Testing the textbook uncertainty estimate for a Coulomb potential with a 1/r⁶ core in three dimensions

(a) A particle in three dimensions has H = −∇² + V with V = 1/(4r⁶) − 4/r (ħ²/2m = 1). E₀ is its lowest energy. The kinetic energy here is at least (9/4)/⟨r²⟩. Let C be the minimum over s > 0 of F = 9/(4s²) + V(s). Prove or refute the claim E₀ ≥ C.
(b) E₀ is its lowest energy with angular momentum ℓ = 1. The kinetic energy here is at least (25/4)/⟨r²⟩. Let C be the minimum over s > 0 of F = 25/(4s²) + V(s). The rest is as in (a).
(c) E₀ is its lowest energy with angular momentum ℓ = 3. The kinetic energy here is at least (81/4)/⟨r²⟩. Let C be the minimum over s > 0 of F = 81/(4s²) + V(s). The rest is as in (a).

Bounds, including those on C, are rounded outwards (lower ones down, upper ones up). Gaps and percentages come from the rounded numbers as printed.

(a) The ground state has no node, so work among radial states. Here ∇²ψ = ψ″ + 2ψ′/r, with weight r².

Jensen's inequality would settle it if V were convex in r², but −4/r is concave in it. Here F = −4/s + 9/(4s²) + 1/(4s⁶), and
  s⁶(F + 128/75) = 128s⁶/75 − 4s⁵ + 9s⁴/4 + 1/4 = (s − 5/4)²(128s⁴/75 + 4s³/15 + s²/4 + 5s/24 + 25/192) + 143/3072 ≥ 0
while F(4/3) = −3 + 81/64 + 729/16384 < −1.689. So C is at most that, and at least −128/75 > −1.707.

For real W(r), integrating ‖ψ′ + Wψ‖² by parts gives H = A†A + U, with A = d/dr + W and U = V + div W − W², where div W = W′ + 2W/r (it is enough to treat ψ that vanish near r = 0). As A†A ≥ 0, E₀ ≥ inf U, and a number lies under U if the difference can be written with no negative term. With W = b + a/r², U = −b² + (2b − 4)/r − 2ab/r² − a²/r⁴ + 1/(4r⁶), and inf U is largest near a = −1.06 and b = 1.10. For W = 11/10 − 1/r²,
  div W = 11/(5r) and W² = 121/100 − 11/(5r²) + 1/r⁴
  U = −121/100 − 9/(5r) + 11/(5r²) − 1/r⁴ + 1/(4r⁶)
  r⁶(U + 33/20) = 11r⁶/25 − 9r⁵/5 + 11r⁴/5 − r² + 1/4 = r(r − 1)²[(11/25)r(r − 3/2)² + (2/5)(r − 107/80)² + 711/16000] + (3/5)(r − 19/30)² + 7/750 ≥ 0
so E₀ ≥ −33/20 = −1.65. That exceeds C, so the claim is true here.

Upper bound. The mean energy of any trial state is at least E₀. Take ψ = φ = r^(5/2) e^(−2r), so that ψ′/φ = 5/(2r) − 2. Averaging over the normalized φ², ⟨rⁿ⁺¹⟩/⟨rⁿ⟩ = (n + 8)/4, so ⟨1/r⁶⟩ = 256/315, ⟨1/r²⟩ = 8/21 and ⟨1/r⟩ = 4/7. Then
  kinetic = ⟨4 − 10/r + 25/(4r²)⟩ = 4 − 40/7 + 50/21 = 2/3
  potential = ⟨−4/r + 1/(4r⁶)⟩ = −16/7 + 64/315 = −656/315
and E₀ ≤ 2/3 − 656/315 = −446/315 < −1.415.

So −1.650 ≤ E₀ ≤ −1.415, a gap of 15% of the binding energy. Numerically (uncertified) E₀ ≈ −1.5328. On the same scale the lower bound misses it by 7.6%, and the upper by 7.7%. C ≈ −1.6950 lies below the numerical E₀ by 11% of that scale.

(b) Writing ψ = rYf(r), with Y a spherical harmonic, makes f a radial function in 5 dimensions, with ∇²f = f″ + 4f′/r and weight r⁴.

Jensen's inequality would settle it if V were convex in r², but −4/r is concave in it. Here F = −4/s + 25/(4s²) + 1/(4s⁶), and
  s⁶(F + 16/25) = 16s⁶/25 − 4s⁵ + 25s⁴/4 + 1/4 = (16/25)s⁴(s − 25/8)² + 1/4 ≥ 0
while F(3) = −4/3 + 25/36 + 1/2916 = −931/1458 < −0.638. So C is at most that, and at least −16/25 = −0.64.

Take f = φ = r^(3/2) e^(−3r/2), so that f′/φ = 3/(2r) − 3/2. Averaging over the normalized φ², ⟨rⁿ⁺¹⟩/⟨rⁿ⟩ = (n + 8)/3, so ⟨1/r⁶⟩ = 81/560, ⟨1/r²⟩ = 3/14 and ⟨1/r⟩ = 3/7. Then
  kinetic = ⟨9/4 − 9/(2r) + 9/(4r²)⟩ = 9/4 − 27/14 + 27/56 = 45/56
  potential = ⟨−4/r + 1/(4r⁶)⟩ = −12/7 + 81/2240 = −537/320
and E₀ ≤ 45/56 − 537/320 = −1959/2240 < −0.874. That is less than C, so the claim is false.

A valid lower bound. For real W(r), integrating ‖f′ + Wf‖² by parts gives H = A†A + U, with A = d/dr + W and U = V + div W − W², where div W = W′ + 4W/r (it is enough to treat f that vanish near r = 0). With W = b + a/r³, U = −b² + (4b − 4)/r − 2ab/r³ + a/r⁴ + (1/4 − a²)/r⁶, and inf U is largest near a = −0.476 and b = 0.915. For W = 14/15 − 7/(15r³),
  div W = 56/(15r) − 7/(15r⁴) and W² = 196/225 − 196/(225r³) + 49/(225r⁶)
  U = −196/225 − 4/(15r) + 196/(225r³) − 7/(15r⁴) + 29/(900r⁶)
  r⁶(U + 187/200) = 23r⁶/360 − 4r⁵/15 + 196r³/225 − 7r²/15 + 29/900 = (r − 2/5)²[r(r − 8/3)²(23r/360 + 169/1350) + (23/750)(r − 7/3)² + 1879r/151875 + 107/33750] + 228r/15625 + 2813/562500 ≥ 0
so E₀ ≥ −187/200 = −0.935.

So −0.935 ≤ E₀ ≤ −0.874, a gap of 6.7% of the binding energy. Numerically (uncertified) E₀ ≈ −0.9089. On the same scale the lower bound misses it by 2.9%, and the upper by 3.8%. C ≈ −0.6397 lies above the numerical E₀ by 30% of that scale.

(c) Writing ψ = r³Yf(r), with Y a spherical harmonic, makes f a radial function in 9 dimensions, with ∇²f = f″ + 8f′/r and weight r⁸.

Jensen's inequality would settle it if V were convex in r², but −4/r is concave in it. Here F = −4/s + 81/(4s²) + 1/(4s⁶), and
  s⁶(F + 16/81) = 16s⁶/81 − 4s⁵ + 81s⁴/4 + 1/4 = (16/81)s⁴(s − 81/8)² + 1/4 ≥ 0
while F(10) = −2/5 + 81/400 + 1/4000000 < −0.19749. So C is at most that, and at least −16/81 > −0.19754.

Take f = φ = e^(−r/2), so that f′/φ = −1/2. Averaging over the normalized φ², ⟨rⁿ⁺¹⟩/⟨rⁿ⟩ = n + 9, so ⟨1/r⁶⟩ = 1/20160 and ⟨1/r⟩ = 1/8. Then
  kinetic = 1/4
  potential = ⟨−4/r + 1/(4r⁶)⟩ = −1/2 + 1/80640 = −40319/80640
and E₀ ≤ 1/4 − 40319/80640 < −0.24998. That is less than C, so the claim is false.

A valid lower bound. For real W(r), integrating ‖f′ + Wf‖² by parts gives H = A†A + U, with A = d/dr + W and U = V + div W − W², where div W = W′ + 8W/r (it is enough to treat f that vanish near r = 0). With W = b + a/r³, U = −b² + (8b − 4)/r − 2ab/r³ + 5a/r⁴ + (1/4 − a²)/r⁶, and inf U is largest near a = −0.00988 and b = 0.500. For W = 1/2 + 1/(2r³),
  div W = 4/r + 5/(2r⁴) and W² = 1/4 + 1/(2r³) + 1/(4r⁶)
  U = −1/4 − 1/(2r³) + 5/(2r⁴)
  r⁴(U + 217/864) = r⁴/864 − r/2 + 5/2 = (r − 6)²(r²/864 + r/108 + 5/72) + r³/216 ≥ 0
so E₀ ≥ −217/864 > −0.25116.

So −0.25116 ≤ E₀ ≤ −0.24998, a gap of 0.47% of the binding energy. Numerically (uncertified) E₀ ≈ −0.249988. On the same scale the lower bound misses it by 0.47%, and the upper by 0.0032%. C ≈ −0.197531 lies above the numerical E₀ by 21% of that scale.